One qubit and three modes with longitudinal, anisotropic and transverse coupling

With Pauli matrices X, Y, Z and untruncated oscillators a, b and c, in units of a's quantum,
H = Z + a†a + b†b + 0.5c†c + Z(a + a†) + [(0.5X − 0.25iY)b† + h.c.] + 0.5X(c + c†).
Bound the ground energy E from below, by sums of squares and by constraints on the ground state's moments.

Bounds are rounded outwards (lower ones down, upper ones up). Gaps and percentages come from the printed numbers, unless stated otherwise.

H is real and commutes with Z(−1)^(b†b + c†c). A Ritz state with up to 12 quanta gives E ≤ −2.06515205, which is S ≈ 1.07 below the uncoupled level at −1.000. Dropping the squares A†A with A = Z + a, A†A with A = 0.5X − 0.25iY + b and 0.5A†A with A = X + c leaves −1.8125 + 0.75Z, so E ≥ −2.5625, a gap of 0.46 S.

Any other squares A†A may be dropped too, if what remains acts on the qubit alone. Letting A combine a, a†, b, b†, c, c† and qubit operators of the same symmetry gives −2.2317, closing 67% of that gap. Further terms in A, the best pair first, with the runners-up in brackets:
iYa and iYa†: −2.0984, 93% closed (in their place, the pair with iYc would reach about −2.1142 and that with Xa −2.1517).
Xa and Xa†: −2.0670, 99.6% closed (in their place, the pair with Zc would reach about −2.0897 and that with Zb −2.0975).

Pruned and rounded, such a certificate is H = R + Σ Qᵢⱼvᵢ†vⱼ, with Q positive semidefinite and given by its lower triangle:
v = (X, iY, b, b†, c, c†, Xa, Xa†, iYa, iYa†),
Q = [1.528; −0.362, 0.209; 0.392, −0.268, 0.988; 0.108, −0.018, 0, 0.012; 0.257, −0.046, −0.022, −0.009, 0.452; 0.243, −0.046, 0.009, 0.022, 0, 0.048; −0.524, 0.156, −0.033, −0.041, −0.074, −0.092, 0.226; 0.443, −0.101, 0.041, 0.033, 0.092, 0.074, −0.166, 0.137; −0.603, −0.025, −0.032, −0.053, −0.072, −0.11, 0.138, −0.167, 0.494; −0.452, 0.106, −0.053, −0.032, −0.11, −0.072, 0.167, −0.138, 0.166, 0.143].
Expanding reproduces H's terms with oscillators, for example:
Za: 0.603 + 0.452 − 0.156 + 0.101 = 1
Xb: 0.392 + 0.108 = 0.5
iYb: 0.268 − 0.018 = 0.25
Xc: 0.257 + 0.243 = 0.5
a†a: 0.226 + 0.137 + 0.494 + 0.143 = 1
b†b: 0.988 + 0.012 = 1
c†c: 0.452 + 0.048 = 0.5
a: −0.524 + 0.443 − 0.025 + 0.106 = 0
iYc: 0.046 − 0.046 = 0
a²: −0.166 + 0.166 = 0
What remains is R = −2.077, so E ≥ −2.077. This short version closes 98% of the first gap.

Allowing every A that is linear in the oscillators is the same as minimizing ⟨H⟩ over moments of degree 2 with all ⟨A†A⟩ ≥ 0, and gives −2.06585. An eigenstate also has ⟨[H, O]⟩ = 0, which that optimum violates. Of the most violated cases, these four gain most, with shares from unrounded bounds:
[H, Xb] = −0.5 − 0.25Z − Xb + 2iYb + 2i(Yab + Ya†b) + 0.5(Zb² − Zb†b) has the mean 0.011. Imposed alone, it closes 2.2% of what is left.
[H, iYb] = −0.25 − 0.5Z + 2Xb − iYb + 2(Xab + Xa†b) − Zb² − Zb†b − Zbc − Zc†b has the mean −0.0080. Imposed alone, it closes under 1% of what is left.
[H, iYc] = −0.5Z + 2Xc − 0.5iYc + 2(Xac + Xa†c) − Zbc − Zb†c − Zc² − Zc†c has the mean 0.0073. Imposed alone, it closes under 1% of what is left.
[H, Za] = −1 − Za − 0.5(Xab − Xb†a) − i(Yab + Yb†a + Yac + Yc†a) has the mean 0.0028. Imposed alone, it closes under 1% of what is left.
A ground state has ⟨O†[H, O]⟩ ≥ 0 as well, since O cannot lower its energy. The cases that limit the fourth moments are
O = a²: ⟨2Za†²a + 2a†²a²⟩ ≤ 0.
O = ab: ⟨0.5Xa†b†a − 0.25iYa†b†a + Za†b†b + 2a†b†ab⟩ ≤ 0.
O = ac: ⟨0.5Xa†c†a + Za†c†c + 1.5a†c†ac⟩ ≤ 0.
O = b²: ⟨Xb†²b − 0.5iYb†²b + 2b†²b²⟩ ≤ 0.
O = bc: ⟨0.5(Xb†c†b + Xb†c†c) − 0.25iYb†c†c + 1.5b†c†bc⟩ ≤ 0.
O = c²: ⟨Xc†²c + c†²c²⟩ ≤ 0.

In the table O runs over the products whose commutator fits the degree, and ⟨Oᵢ†[H, Oⱼ]⟩ is a positive matrix.
constraints | moments | lower bound | gap/S | time
degree 2: squares | 31 | −2.06585 | 6.5e-4 | 10 ms
and [H, O] | 31 | −2.06553 | 3.5e-4 | 20 ms
and O†[H, O] | 31 | −2.06553 | 3.5e-4 | 30 ms
degree 4: squares alone | 219 | −2.06585 | 6.5e-4 | 0.2 s
and O†[H, O] for O = a², ab, ac, b², bc, c² | 219 | −2.065233 | 7.6e-5 | 0.1 s
and [H, O] | 219 | −2.065179 | 2.5e-5 | 0.2 s
and O†[H, O] | 219 | −2.06515208 | 2.8e-8 | 0.3 s
Squares of degree 4 alone gain nothing, as their quartic terms cannot cancel. The solver's residuals are bounded with the ground state's ‖aᵏψ‖ ≤ 1, ‖bᵏψ‖ ≤ 0.75ᵏ and ‖cᵏψ‖ ≤ 1, which follow from taking those powers for O. Maximizing ⟨H⟩ under the last row's constraints gives E ≤ −2.0651499 with no trial state.

With ⟨H⟩ held below the Ritz bound, the sixth row encloses these moments of the equal mixture of ground states:
moment | first row's optimum (uncertified) | proved
⟨Z⟩ | −0.966 | [−0.9683, −0.9681]
⟨Za⟩ | −0.948 | [−0.9498, −0.9496]
⟨Xb⟩ | −0.063 | [−0.0613, −0.0611]
⟨iYb⟩ | 0.040 | [0.0398, 0.0400]
⟨Xc⟩ | −0.127 | [−0.1246, −0.1244]
⟨a²⟩ | 0.948 | [0.9496, 0.9498]
⟨a†a⟩ | 0.938 | [0.9406, 0.9409]
⟨b†b⟩ | 0.011 | [0.0103, 0.0104]
⟨c†c⟩ | 0.035 | [0.0339, 0.0341]